Testing a local energy checked on a grid for an inverse-square-plus-cubic potential in four dimensions

(a) A particle in four dimensions has H = −∇² + V with V = 2r³ + 3/r² (ħ²/2m = 1). E₀ is its lowest energy. The ground state has no node, so work among radial states. Here ∇²ψ = ψ″ + 3ψ′/r, with weight r³. Let C be the least value of Hξ/ξ at r = 1/2, 1 and 2, where ξ > 0 has −ξ′/ξ = 3r − 2. Prove or refute the claim E₀ ≥ C.
(b) A particle in four dimensions has H = −∇² + V with V = 2r³ + 7/r² (ħ²/2m = 1). E₀ is its lowest energy with angular momentum ℓ = 2. Writing ψ = r²Yf(r), with Y a spherical harmonic, makes f a radial function in 8 dimensions, with ∇²f = f″ + 7f′/r and weight r⁷. Let C be the least value of Hξ/ξ at r = 1/2, 1 and 2, where ξ > 0 stands for f and has −ξ′/ξ = r + 1. Prove or refute the claim E₀ ≥ C.
(c) A particle in four dimensions has H = −∇² + V with V = 2r³ + 9/r² (ħ²/2m = 1). E₀ is its lowest energy with angular momentum ℓ = 3. Writing ψ = r³Yf(r), with Y a spherical harmonic, makes f a radial function in 10 dimensions, with ∇²f = f″ + 9f′/r and weight r⁹. Let C be the least value of Hξ/ξ at r = 1/2, 1 and 2, where ξ > 0 stands for f and has −ξ′/ξ = 2r − 1/2. Prove or refute the claim E₀ ≥ C.

Bounds are rounded outwards (lower ones down, upper ones up). Gaps and percentages come from the rounded numbers as printed.

(a) The local energy is 2r³ + 3/r² + (12 − 6/r) − (9r² − 12r + 4) = 2r³ − 9r² + 12r + 8 − 6/r + 3/r², with the values
  r = 1/2: 1/4 − 9/4 + 6 + 8 − 12 + 12 = 12
  r = 1: 2 − 9 + 12 + 8 − 6 + 3 = 10
  r = 2: 16 − 36 + 24 + 8 − 3 + 3/4 = 39/4
so C = 39/4 = 9.75. But at r = 7/4 it is 343/32 − 441/16 + 21 + 8 − 24/7 + 48/49 = 15221/1568, which is lower, so Barta's inequality with ξ does not give C.

For real W(r), integrating ‖ψ′ + Wψ‖² by parts gives H = A†A + U, with A = d/dr + W and U = V + div W − W², where div W = W′ + 3W/r (it is enough to treat ψ that vanish near r = 0). As A†A ≥ 0, E₀ ≥ inf U, and a number lies under U if the difference can be written with no negative term. With W = br + a, U = 2r³ − b²r² − 2abr + 4b − a² + 3a/r + 3/r², and inf U is largest near a = −1.99 and b = 2.96. For W = 23r/8 − 15/8,
  div W = 23/2 − 45/(8r) and W² = 529r²/64 − 345r/32 + 225/64
  U = 2r³ − 529r²/64 + 345r/32 + 511/64 − 45/(8r) + 3/r²
  r²(U − 157/16) = 2r⁵ − 529r⁴/64 + 345r³/32 − 117r²/64 − 45r/8 + 3 = (r − 1)²[2r(r − 3/2)² + (111/64)(r − 136/111)² + 593/1776] + 1/16 ≥ 0
so E₀ ≥ 157/16 > 9.812. That exceeds C, so the claim is true here.

Upper bound. The mean energy of any trial state is at least E₀. The state ψ = r e^(−a²r²/2) has ⟨rⁿ⁺²⟩/⟨rⁿ⟩ = (n + 6)/(2a²) and ⟨r⟩ = 15√π/(16a), and kinetic energy 3a²/2. So ⟨H⟩ = 3a²/2 + 105√π/(16a³) + 3a²/2, which has a minimum near a = 1.42, and a = 7/5 gives E₀ ≤ 147/50 + 1875√π/784 + 147/50 < 10.119.

So 9.812 ≤ E₀ ≤ 10.119, a gap of 6.0% of the zero-point energy (5.09). Numerically (uncertified) E₀ ≈ 10.0904. On the same scale the lower bound misses it by 5.5%, and the upper by 0.56%. C = 9.75 lies below the numerical E₀ by 6.7% of that scale.

(b) The local energy is 2r³ + 7/r² + (8 + 7/r) − (r² + 2r + 1) = 2r³ − r² − 2r + 7 + 7/r + 7/r², with the values
  r = 1/2: 1/4 − 1/4 − 1 + 7 + 14 + 28 = 48
  r = 1: 2 − 1 − 2 + 7 + 7 + 7 = 20
  r = 2: 16 − 4 − 4 + 7 + 7/2 + 7/4 = 81/4
so C = 20. But at r = 3/2 it is 27/4 − 9/4 − 3 + 7 + 14/3 + 28/9 = 293/18, which is lower, so Barta's inequality with ξ does not give C.

The state f = r e^(−a²r²/2) has ⟨rⁿ⁺²⟩/⟨rⁿ⟩ = (n + 10)/(2a²) and ⟨r⟩ = 315√π/(256a), and kinetic energy 13a²/4. So ⟨H⟩ = 13a²/4 + 3465√π/(256a³) + 7a²/4, which has a minimum near a = 1.48, and a = 3/2 gives E₀ ≤ 117/16 + 385√π/96 + 63/16 = 45/4 + 385√π/96 < 18.36. That is less than C, so the claim is false.

A valid lower bound. For real W(r), integrating ‖f′ + Wf‖² by parts gives H = A†A + U, with A = d/dr + W and U = V + div W − W², where div W = W′ + 7W/r (it is enough to treat f that vanish near r = 0). With W = ar, U = 2r³ − a²r² + 8a + 7/r², and inf U is largest near a = 1.77. For W = 5r/3,
  div W = 40/3 and W² = 25r²/9
  U = 2r³ − 25r²/9 + 40/3 + 7/r²
  r²(U − 67/4) = 2r⁵ − 25r⁴/9 − 41r²/12 + 7 = r(r − 3/2)²(2r² + 29r/9 + 31/6) + (29/6)(r − 279/232)² + 37/3712 ≥ 0
so E₀ ≥ 67/4 = 16.75.

So 16.75 ≤ E₀ ≤ 18.36, a gap of 16% of the height above the bottom of the well (10.0). Numerically (uncertified) E₀ ≈ 18.326. On the same scale the lower bound misses it by 16%, and the upper by 0.34%. C = 20 lies above the numerical E₀ by 17% of that scale.

(c) The local energy is 2r³ + 9/r² + (20 − 9/(2r)) − (4r² − 2r + 1/4) = 2r³ − 4r² + 2r + 79/4 − 9/(2r) + 9/r², with the values
  r = 1/2: 1/4 − 1 + 1 + 79/4 − 9 + 36 = 47
  r = 1: 2 − 4 + 2 + 79/4 − 9/2 + 9 = 97/4
  r = 2: 16 − 16 + 4 + 79/4 − 9/4 + 9/4 = 95/4
so C = 95/4 = 23.75. But at r = 3/2 it is 27/4 − 9 + 3 + 79/4 − 3 + 4 = 43/2, which is lower, so Barta's inequality with ξ does not give C.

The state f = r e^(−a²r²/2) has ⟨rⁿ⁺²⟩/⟨rⁿ⟩ = (n + 12)/(2a²) and ⟨r⟩ = 693√π/(512a), and kinetic energy 21a²/5. So ⟨H⟩ = 21a²/5 + 9009√π/(512a³) + 9a²/5, which has a minimum near a = 1.51, and a = 3/2 gives E₀ ≤ 189/20 + 1001√π/192 + 81/20 < 22.741. That is less than C, so the claim is false.

A valid lower bound. For real W(r), integrating ‖f′ + Wf‖² by parts gives H = A†A + U, with A = d/dr + W and U = V + div W − W², where div W = W′ + 9W/r (it is enough to treat f that vanish near r = 0). With W = ar, U = 2r³ − a²r² + 10a + 9/r², and inf U is largest near a = 1.89. For W = 2r,
  div W = 20 and W² = 4r²
  U = 2r³ − 4r² + 20 + 9/r²
  r²(U − 85/4) = 2r⁵ − 4r⁴ − 5r²/4 + 9 = r(r − 5/3)²(2r² + 8r/3 + 10/3) + (265/108)(r − 100/53)² + 379/1431 ≥ 0
so E₀ ≥ 85/4 = 21.25.

So 21.250 ≤ E₀ ≤ 22.741, a gap of 11% of the height above the bottom of the well (13.0). Numerically (uncertified) E₀ ≈ 22.7117. On the same scale the lower bound misses it by 11%, and the upper by 0.23%. C = 23.75 lies above the numerical E₀ by 8.0% of that scale.